Onsager's bound for 70 line charges in an anisotropic harmonic trap

70 classical line charges (or point vortices) move in a plane: 40 of kind A (charge q = 1) and 30 of kind B (charge q = 13). A pair at distance r has the energy −qq′ ln r, and the trap gives each particle q(2x² + 3y²)/2. Enclose the lowest energy E₀.

Bounds are rounded outwards (lower ones down, upper ones up). Gaps come from the printed bounds.

Onsager's idea is to smear each charge over a disc of radius a. By Newton's theorem that can only lower the repulsions, and it adds the self-energy q²(1/8 − ½ ln a). The result is a charged fluid, whose energy is convex in its density, so it can't lie below the fluid's equilibrium.

The fluid. A uniform ellipse with charge Q = 430 and semi-axes X, Y has the inner field 2Q(x/X, y/Y)/(X + Y). To cancel the trap it needs X(X + Y) = 430 and Y(X + Y) = 860/3. So (X + Y)² = 2150/3, X = 16.0624 and Y = 10.7083. Its energy is Q²[3/8 − ½ ln((X + Y)/2)] = 184900[3/8 − ¼ ln(1075/6)] = −170492.43.

Smearing also raises a particle's trap energy by (5/8)qa². The two costs are least at a² = (2/5)q, when the disc has the fluid's density, and then total q²(3/8 − ½ ln a). The table uses the unrounded a.
kind | a | cost each | cost in all
A | 0.6325 | 0.60407 | 24.16
B | 2.2804 | −6.28083 | −188.42
Subtracting (−164.26) gives E₀ ≥ −170328.17.

The best of 300 numerical descents gives −170328.17 ≤ E₀ ≤ −170319.41. Smearing adds 511.0 to each of its second moments Σqx², which the table compares with the fluid's.
axis | fluid's edge | farthest particle | fluid's moment | crystal's | smeared crystal's
x | 16.06 | 15.37 | 27735 | 27227 | 27738
y | 10.71 | 10.30 | 12327 | 11814 | 12325

Overlapping discs account for 11.7% of the gap (uncertified, from unrounded values): 12 AA pairs within 1.26, the closest at 1.02 (0.1%); 79 AB pairs within 2.91, the closest at 2.60 (1.0%) and 49 BB pairs within 4.56, the closest at 4.06 (10.6%). The rest is the smeared crystal's energy above the fluid's. Relative to Σq² = 5110, the gap is 0.17%. Other shapes, each at its best size, do no better:
smearing | lower bound | gap
hollow rings | −170575 | 5.0%
Gaussian clouds | −170427 | 2.1%
discs of one radius, 2.18 | −170417.3 | 1.9%